Consistent marginals for the spin-½ compass–Heisenberg comb

Each cell n ∈ ℤ has spins aₙ and bₙ of length ½ (ħ = 1), and

H = Σₙ [aₙ·aₙ₊₁ − 0.5 (aˣₙaˣₙ₊₁ + aᶻₙbᶻₙ) + 0.5 aₙ·bₙ].

Bound the ground-state energy per cell, e, by requiring a cluster's density matrix to look translation invariant.

Gaps and percentages come from the printed, rounded numbers, unless stated otherwise.

On the consecutive sites a₁, b₁, a₂, b₂, a₃ (written a₁…a₃), sharing each term equally among its copies gives

K = (1/2) (a₁·a₂ + a₂·a₃) − (1/4) (aˣ₁aˣ₂ + aˣ₂aˣ₃ + aᶻ₁bᶻ₁ + aᶻ₂bᶻ₂) + (1/4) (a₁·b₁ + a₂·b₂),

whose translates add up to H. The sectors of K begin at −0.5361 for even parity of the number of steps down from all spins up and −0.5361 for odd. So e ≥ −0.5361 (bounds are verified and rounded outwards). Averaged over translations, the true state has the same reduced density matrix (marginal) on a₁b₁a₂ and a₂b₂a₃, and minimizing ⟨K⟩ under that condition raises the bound to −0.4998. To see what matters, each row below requires one more operator to have the same mean on all its copies in the cluster. Each was picked for its gain and simplicity, from up to 13 tried at that step.

operator | copies' means in the previous optimal density matrix | e ≥ | part of the full gain so far | lost if only this row is dropped (from unrounded values)
aₙ·bₙ | −0.55, −0.19 | −0.5159 | 56% | 14%
bʸₙaʸₙ₊₁ | 0.152, 0.186 | −0.5097 | 73% | 26%
aʸₙbʸₙ | −0.209, −0.156 | −0.5048 | 86% | 6%
aᶻₙbᶻₙ | −0.051, −0.069 | −0.5022 | 93% | 4%
bˣₙaˣₙ₊₁ | 0.063, 0.095 | −0.5008 | 97% | 3%
aʸₙaʸₙ₊₁ | −0.181, −0.177 | −0.5008 | 97% | 0.8%
aᶻₙaᶻₙ₊₁ | −0.126, −0.131 | −0.5005 | 98% | 0.8%

The multipliers of these conditions add terms that cancel between translates. Rounded, they give the certificate

K′ = 0.5 a₁·a₂ + 0.5 a₂·a₃ − 0.25 aˣ₁aˣ₂ − 0.25 aˣ₂aˣ₃ + 0.1 a₁·b₁ + 0.4 a₂·b₂ − 0.1 aᶻ₁bᶻ₁ − 0.4 aᶻ₂bᶻ₂ − 0.3 bʸ₁aʸ₂ + 0.3 bʸ₂aʸ₃ − 0.2 aʸ₁bʸ₁ + 0.2 aʸ₂bʸ₂ − 0.1 bˣ₁aˣ₂ + 0.1 bˣ₂aˣ₃ − 0.1 aʸ₁aʸ₂ + 0.1 aʸ₂aʸ₃ + 0.1 aᶻ₁aᶻ₂ − 0.1 aᶻ₂aᶻ₃.

The sectors of K′ begin at −0.5020 for even parity and −0.5020 for odd. So e ≥ −0.5020. The last row's −0.5005 uses the multipliers before rounding, and the full −0.4998 uses all the conditions, in separate certificates.

Matrix-product states of bond dimension χ give e ≤ −0.441 (χ = 2), −0.471 (χ = 4) and −0.474 (χ = 8 to 32). The best product state found has −0.3750, so the correlation energy is about 0.0990. The table's three lower bounds impose no condition, equal means for the terms of H, and equal marginals. The gap from the third to −0.474 is given relative to the correlation energy.

best cluster tried of each length | states | no condition | terms of H | marginals | gap | time
a₁b₁a₂ | 8 | −0.662 | −0.662 | −0.662 | 190% | 0.02 s
a₁…b₂ | 16 | −0.662 | −0.662 | −0.662 | 190% | 0.02 s
a₁…a₃ | 32 | −0.5361 | −0.515 | −0.4998 | 26% | 0.03 s
b₁…a₄ | 64 | −0.5361 | −0.515 | −0.491 | 17% | 0.04 s
a₁…a₄ | 128 | −0.520 | −0.498 | −0.489 | 15% | 0.1 s
a₁…b₄ | 256 | −0.518 | −0.497 | −0.489 | 15% | 0.8 s

Hence −0.489 ≤ e ≤ −0.474. The lower bound comes from the marginals on a₁…a₄, by a separate certificate that is not printed. On a₁…b₄, operators outside H close 35% of the gap left at −0.497.

uncertified mean (a selection) | optimum on 5 spins | on 8 | trial state
aₙ·aₙ₊₁ | −0.433 | −0.429 | −0.394
aˣₙaˣₙ₊₁ | −0.126 | −0.119 | −0.098
aₙ·bₙ | −0.341 | −0.295 | −0.316
aᶻₙbᶻₙ | −0.081 | −0.057 | −0.056
bʸₙaʸₙ₊₁ | 0.142 | 0.148 | 0.184
aʸₙbʸₙ | −0.161 | −0.164 | −0.198
bˣₙaˣₙ₊₁ | 0.066 | 0.041 | 0.022
aʸₙaʸₙ₊₁ | −0.179 | −0.183 | −0.192

The optimum has entropy 1.03 bits on a₁…a₃ but 1.67 on a₁b₁a₂, a drop that no translation-invariant state can have. On a₁…b₄ the drop is 1.6 bits.

With coefficient g on O = aᶻₙbᶻₙ, equal marginals within a₁…a₄ and freshly optimized trial states with χ ≤ 16 give:

g | e ≥ | e ≤ | product state | gap | ⟨O⟩ at the optimum | in the trial state
−0.25 | −0.510 | −0.494 | −0.375 | 13% | −0.115 | −0.100
−0.5 | −0.489 | −0.474 | −0.3750 | 15% | −0.057 | −0.056
−0.75 | −0.481 | −0.465 | −0.375 | 18% | −0.007 | −0.018
−1 | −0.489 | −0.467 | −0.375 | 24% | 0.091 | 0.149
−1.5 | −0.5736 | −0.5680 | −0.5000 | 8.2% | 0.206 | 0.217